The magnetization curve of the spin-(1, ½, ½, 1) Heisenberg dimer–plaquette chain

Each cell n ∈ ℤ has spins aₙ, bₙ, cₙ and dₙ of lengths 1, ½, ½ and 1 (ħ = 1), and

H = H₀ − h Sᶻ_total, with H₀ = Σₙ [aₙ·bₙ + aₙ·cₙ + bₙ·dₙ + cₙ·dₙ + 1.5 bₙ·cₙ + 0.25 dₙ·aₙ₊₁].

Bound M, the ground state's Sᶻ per cell, for h ≥ 0.

Bounds on energies, M and h are rounded outwards (lower ones down, upper ones up).

Let e(h) be the ground-state energy per cell. At h = 3.3, the translates of

K = a₁·b₁ + a₁·c₁ + b₁·d₁ + c₁·d₁ + 1.5 b₁·c₁ + 0.25 d₁·a₂ − 2 aᶻ₁ − 1.3 aᶻ₂ − 3.3 bᶻ₁ − 3.3 cᶻ₁ − 3.3 dᶻ₁

add up to H. The lowest sectors of K begin at −5.409 for total Sᶻ = 1 (22 states), −6.484 for 2 (13), −7.475 for 3 (5) and −7.275 for 4 (1). So e(3.3) ≥ −7.475.

Below, L ≤ e comes in the same way from clusters of up to nine spins, with optimized weights. A matrix-product state with ⟨H₀⟩ ≤ ε and magnetization m (both rounded safely) gives e ≤ U = ε − hm, rounded up. Reversing all spins shows that M ≥ 0 for h > 0. A ground state at h is a trial state at h′, so (h′ − h)M ≤ U(h) − L(h′), and the best h′ on each side gives the last column. A cluster certificate proves M = 3 for h > 3.501.

h | ε | m | U | L | proved M
0 | −2.8658 | 0 | −2.8658 | −2.891 | within ±0.26
0.3 | −2.7914 | 0.3814 | −2.9058 | −2.941 | 0.04 to 0.72
0.6 | −2.5089 | 1 | −3.1089 | −3.12 | 0.55 to 1.01
0.9 | −2.5089 | 1 | −3.4089 | −3.4128 | 0.963 to 1.008
1.2 | −2.5089 | 1 | −3.7089 | −3.7118 | 0.987 to 1.016
1.5 | −2.5089 | 1 | −4.0089 | −4.0135 | 0.99 to 1.56
1.8 | −0.87499 | 2 | −4.47499 | −4.47501 | 1.53 to 2.01
2.1 | −0.87499 | 2 | −5.07499 | −5.07501 | 1.99993 to 2.00001
2.4 | −0.87499 | 2 | −5.67499 | −5.67501 | 1.99996 to 2.00002
2.7 | −0.87499 | 2 | −6.27499 | −6.27501 | 1.99997 to 2.00002
3 | −0.87499 | 2 | −6.87499 | −6.87501 | 1.99998 to 2.00004
3.3 | −0.87499 | 2 | −7.47499 | −7.475 | 1.99 to 2.34
3.6 | 2.625 | 3 | −8.175 | −8.175 | 3

The trial energy −2.5089 − h exceeds L(0.6) by at most 0.0111 and L(1.5) by at most 0.0046, so 1 − 0.0111/(h − 0.6) ≤ M ≤ 1 + 0.0046/(1.5 − h) in between. For 0.825 ≤ h ≤ 1.275, this keeps M within 0.950 to 1.021, where 1 is 1/3 of saturation. The trial state at h = 0.6 has, averaged over n, ⟨aᶻₙ⟩ = 0.695, ⟨bᶻₙ⟩ = −0.195, ⟨cᶻₙ⟩ = −0.195, ⟨dᶻₙ⟩ = 0.695, ⟨aₙ·bₙ⟩ = −0.743, ⟨aₙ·cₙ⟩ = −0.743, ⟨bₙ·dₙ⟩ = −0.743, ⟨cₙ·dₙ⟩ = −0.743, ⟨bₙ·cₙ⟩ = 0.250 and ⟨dₙ·aₙ₊₁⟩ = 0.346.

The trial energy −0.87499 − 2h exceeds L(1.8) by at most 0.00002 and L(3.3) by at most 0.00001, so 2 − 0.00002/(h − 1.8) ≤ M ≤ 2 + 0.00001/(3.3 − h) in between. For 2.175 ≤ h ≤ 2.925, this keeps M within 1.99994 to 2.00003, where 2 is 2/3 of saturation. The trial state at h = 1.8 has, averaged over n, ⟨aᶻₙ⟩ = 1.000, ⟨bᶻₙ⟩ = 0.000, ⟨cᶻₙ⟩ = 0.000, ⟨dᶻₙ⟩ = 1.000, ⟨aₙ·bₙ⟩ = 0.000, ⟨aₙ·cₙ⟩ = 0.000, ⟨bₙ·dₙ⟩ = 0.000, ⟨cₙ·dₙ⟩ = 0.000, ⟨bₙ·cₙ⟩ = −0.750 and ⟨dₙ·aₙ₊₁⟩ = 1.000.

At h = 2.7, the rows 1.8 and 3.3 give (−4.47501 + 6.27499)/0.9 ≤ M ≤ (−6.27499 + 7.475)/0.6.

The rounded table can't prove an exactly flat plateau, but it limits how wide one can be. A state of magnetization M has ⟨H₀⟩ ≥ L + hM for every row of the first table. To be a ground state it must lie at or below every trial energy, which is possible only between the fields listed here for chosen values of M.

M | ⟨H₀⟩ ≥ | lowest h | highest h
0 | −2.891 | 0 | (−2.7914 + 2.891)/0.3814 ≤ 0.27
1 | −2.5118 | (−2.5118 + 2.7914)/(1 − 0.3814) ≥ 0.45 | (−0.87499 + 2.5118)/(2 − 1) ≤ 1.64
2 | −0.875 | (−0.875 + 2.5089)/(2 − 1) ≥ 1.63 | (2.625 + 0.875)/(3 − 2) ≤ 3.50